Exactly solvable pieces for the spin-1/2 Heisenberg model on the trellis lattice, J = (1, 2/3, 1/2)

Spins 1/2 sit on the infinite trellis lattice (3³.4²). Its 2D cell has two sites (A1, A2), and A1(1,0) is A1 shifted by (1,0) cells. Each cell's five bonds form three symmetry classes:
class 1, J₁ = 1: A1–A1(1,0), A2–A2(1,0) (making chains)
class 2, J₂ = 2/3: A1–A2, A1–A2(1,0) (making chains)
class 3, J₃ = 1/2: A1–A2(0,1) (making dimers)
H = Σ J Sᵢ·Sⱼ counts each bond once, with ħ = 1. Bound the ground-state energy per site, e.

Decimal bounds are rounded outwards (lower ones down, upper ones up). Gaps and percentages come from the printed numbers.

Let cₖ be the mean of ⟨S·S⟩ over class k. The classes have 1, 1 and 1/2 bonds per site, so e = c₁ + (2/3)c₂ + (1/4)c₃. An operator inequality on a small piece, averaged over its symmetry copies, constrains c₁, c₂ and c₃ in any state. Minimizing e under such constraints gives a lower bound. A piece's sites are numbered as listed, and a sum of spins shares its letter with its quantum number.

Single bonds allow −3/4 ≤ c₁, c₂, c₃ ≤ 1/4, so e ≥ −23/16, with the optimum c = (−3/4, −3/4, −3/4).

Stars.
(a) On the three-arm star {A1, A1(1,0), A1(−1,0), A2(0,1)}, K = S₂+S₃+S₄ and T = S₁+K give S₁·K = (1/2)T(T+1) − (1/2)K(K+1) − 3/8, with minimum −5/4 at (K, T) = (3/2, 1) (next −3/4 at (1/2, 0), then 1/4 at (1/2, 1)). Its bonds 1–2, 1–3 (class 1) and 1–4 (class 3) give 2c₁ + c₃ ≥ −5/4, which the last optimum's −9/4 violates.
(b) On the four-arm star {A1, A2, A1(1,0), A1(−1,0), A2(1,0)}, K = S₂+S₃+S₄+S₅ and T = S₁+K give S₁·K = (1/2)T(T+1) − (1/2)K(K+1) − 3/8, with minimum −3/2 at (K, T) = (2, 3/2) (next −1 at (1, 1/2), then 0 at (0, 1/2)). Its bonds 1–3, 1–4 (class 1) and 1–2, 1–5 (class 2) give 2c₁ + 2c₂ ≥ −3/2, which the last optimum's −3 violates.
(c) The four-arm star {A1, A2, A1(1,0), A1(−1,0), A2(0,1)} has the levels of (b). Its bonds 1–3, 1–4 (class 1), 1–2 (class 2) and 1–5 (class 3) give 2c₁ + c₂ + c₃ ≥ −3/2, which the last optimum's −3 violates.
By (a), (b) and (c), e = (1/12)(2c₁ + c₃) + (1/4)(2c₁ + 2c₂) + (1/6)(2c₁ + c₂ + c₃) ≥ −5/48 − 3/8 − 1/4 = −35/48, now at c = (−1/2, −1/4, −1/4).

Simplices.
(d) On the triangle {A1, A2, A2(1,0)}, T = S₁+S₂+S₃ gives S₁·S₂ + S₁·S₃ + S₂·S₃ = (1/2)T(T+1) − 9/8, with minimum −3/4 at T = 1/2 (next 3/4 at 3/2). Its bonds 2–3 (class 1) and 1–2, 1–3 (class 2) give c₁ + 2c₂ ≥ −3/4, which the last optimum's −1 violates.
The new optimum also rests on a piece of an earlier kind.
(e) On the two-arm star {A1, A1(1,0), A1(−1,0)}, K = S₂+S₃ and T = S₁+K give S₁·K = (1/2)T(T+1) − (1/2)K(K+1) − 3/8, with minimum −1 at (K, T) = (1, 1/2) (next 0 at (0, 1/2), then 1/2 at (1, 3/2)). Its two bonds of class 1 give 2c₁ ≥ −1, which the last optimum's −1 just meets.
By (e), (a) and (d), e = (1/12)(2c₁) + (1/4)(2c₁ + c₃) + (1/3)(c₁ + 2c₂) ≥ −1/12 − 5/16 − 1/4 = −31/48, now at c = (−1/2, −1/8, −1/4).

Complete multipartite pieces gain nothing, as c = (−1/2, −1/8, −1/4) still satisfies both inequalities kept for these pieces: 2c₁ + 2c₂ ≥ −2, from equal weights on the square {A1, A2, A1(−1,0), A2(1,0)} (opposite corners first); and 2c₁ + 2c₃ ≥ −2, from equal weights on the square {A1, A2(1,1), A1(1,0), A2(0,1)} (opposite corners first).

Pieces with weighted inner bonds.
(f) On the 5-site piece {A1, A1(1,0), A1(−1,0), A2, A2(1,0)}, K = S₄+S₅, L = S₂+S₃+K and T = S₁+L give 2S₁·L + S₄·S₅ = T(T+1) − L(L+1) + (1/2)K(K+1) − 3/2, with minimum −11/4 at (K, L, T) = (0, 1, 1/2) and (1, 2, 3/2) (next −7/4 at (1, 1, 1/2)). Its bonds 1–2, 1–3, 4–5 (class 1) and 1–4, 1–5 (class 2), counted with their weights, give 5c₁ + 4c₂ ≥ −11/4, which the last optimum's −3 violates.
(g) On the 6-site piece {A1, A1(1,0), A1(−1,0), A2(0,1), A2, A2(1,0)}, K = S₅+S₆, L = S₂+S₃+S₄+K and T = S₁+L give 2S₁·L + S₅·S₆ = T(T+1) − L(L+1) + (1/2)K(K+1) − 3/2, with minimum −13/4 at (K, L, T) = (0, 3/2, 1) and (1, 5/2, 2) (next −9/4 at (0, 1/2, 0) and (1, 3/2, 1)). Its bonds 1–2, 1–3, 5–6 (class 1), 1–5, 1–6 (class 2) and 1–4 (class 3), counted with their weights, give 5c₁ + 4c₂ + 2c₃ ≥ −13/4, which the last optimum's −7/2 violates.
By (a), (f) and (g), e = (1/12)(2c₁ + c₃) + (1/12)(5c₁ + 4c₂) + (1/12)(5c₁ + 4c₂ + 2c₃) ≥ −5/48 − 11/48 − 13/48 = −29/48, now at c = (−1/2, −1/16, −1/4).

Trial states give upper bounds.
Point the spins in a plane, with A1 at 0°, A2 at 90°, and turn them by 165° and 90° per cell along the two axes. Then c₁ = (1/4)cos 165°, c₂ = (1/8)cos 90° + (1/8)cos 105° and c₃ = (1/4)cos 180°, so e ≤ −0.3255.
Put A2 down and A1 up, reversing with each step along the first axis. Then 2 of 2, 1 of 2 and 1 of 1 bonds are antiparallel, so c = (−1/4, 0, −1/4) and e ≤ −5/16 = −0.3125.
On each antiparallel bond of class 1, with i up and j down, now apply exp(−2iθ SˣᵢSʸⱼ), and write s = sin θ, u = cos θ. These gates commute, and a partner of spin S shortens a site's mean spin by u^(2S). Summing 2S over a site's partners gives m = 2. With g = uᵐ⁻¹, a gated bond's ⟨S·S⟩ is multiplied by gᵢgⱼ + s(gᵢ + gⱼ), and any other's by u^(2S) for each partner that its ends don't share:
  c₁ = −(1/4)u² − (1/2)su
  c₂ = 0
  c₃ = −(1/4)u⁴
At s = 0.46, c ≈ (−0.4013, 0, −0.1554) and e ≤ −0.4401.
Or isolate the bonds {A1, A1(1,0)} and {A2, A2(1,0)}, repeated by (2,0) and (1,−1). Rotation-averaged ground states make all other bonds vanish. So e ≤ (−2 × 3/4)/4 = −3/8 = −0.375.

Each row keeps the pieces above it, except in the last column. Gaps run from the exact fractions above to the −0.4401 of the gated state, relative to its magnitude.
pieces added | inequalities kept for these pieces (the strongest for each left side) | e ≥ | gap | e ≥ from these and single bonds
single bonds | 6 | −1.4375 | 227% | −1.4375
stars | 13 | −0.7292 | 66% | −0.7292
simplices | 1 | −0.6459 | 47% | −0.9375
complete multipartite pieces | 2 | −0.6459 | 47% | −0.9792
pieces with weighted inner bonds | 30 | −0.6042 | 37% | −0.6181
The last column also rests on:
  c₁ − 4c₂ ≥ −3/4, from weights 1 (2–3) and −2 (1–2, 1–3) on the triangle {A1, A2, A2(1,0)}
  for simplices, e = (2/3)c₁ + (1/4)c₃ + (1/3)(c₁ + 2c₂) ≥ −1/2 − 3/16 − 1/4 = −15/16
  for complete multipartite pieces, e = (1/12)c₁ + (1/3)(2c₁ + 2c₂) + (1/8)(2c₁ + 2c₃) ≥ −1/16 − 2/3 − 1/4 = −47/48
  for pieces with weighted inner bonds, e = (1/36)(c₁ − 4c₂) + (5/72)(5c₁ + 4c₂) + (1/8)(5c₁ + 4c₂ + 2c₃) ≥ −1/48 − 55/288 − 13/32 = −89/144
Of the inequalities kept in all rows together, 36 aren't printed above, as no bound in the table needs them.

So −0.6042 ≤ e ≤ −0.4401. The gated state leaves slack 0.2920 in (a), 0.7435 in (f) and 0.9327 in (g). Multiplied by 1/12, 1/12 and 1/12, that is 15%, 38% and 47% of the gap of 0.1641. With e ≤ −0.4401, single bonds and the lettered inequalities force −0.500 ≤ c₁ ≤ −0.003; −0.374 ≤ c₂ ≤ 0.184.

Varying J₂ alone also uses:
  c₁ + 4c₂ + 2c₃ ≥ −9/4, from weights 2 (1–2, 1–3, 1–4) and 1 (3–4) on the tailed triangle {A1, A2(0,1), A2, A2(1,0)}
  4c₁ + 6c₂ ≥ −5/2, from weights 2 (1–2, 1–3, 1–4, 1–5) and 1 (2–3, 4–5) on the bow tie {A1, A2, A1(−1,0), A1(1,0), A2(1,0)}
  4c₁ + 6c₂ + 2c₃ ≥ −3, from weights 2 (1–2, 1–3, 1–4, 1–5, 1–6) and 1 (3–4, 5–6) on the 6-site piece {A1, A2(0,1), A2, A1(−1,0), A1(1,0), A2(1,0)}
The bound is then a broken line:
J₂ | optimal c | e ≥
0 to 4/5 | (−1/2, −1/16, −1/4) | −9/16 − (1/16)J₂
4/5 to 3/2 | (−13/28, −3/28, −1/4) | −59/112 − (3/28)J₂
3/2 to 7/4 | (−1/4, −1/4, −1/4) | −5/16 − (1/4)J₂
7/4 to 2 | (0, −3/8, −3/8) | −3/32 − (3/8)J₂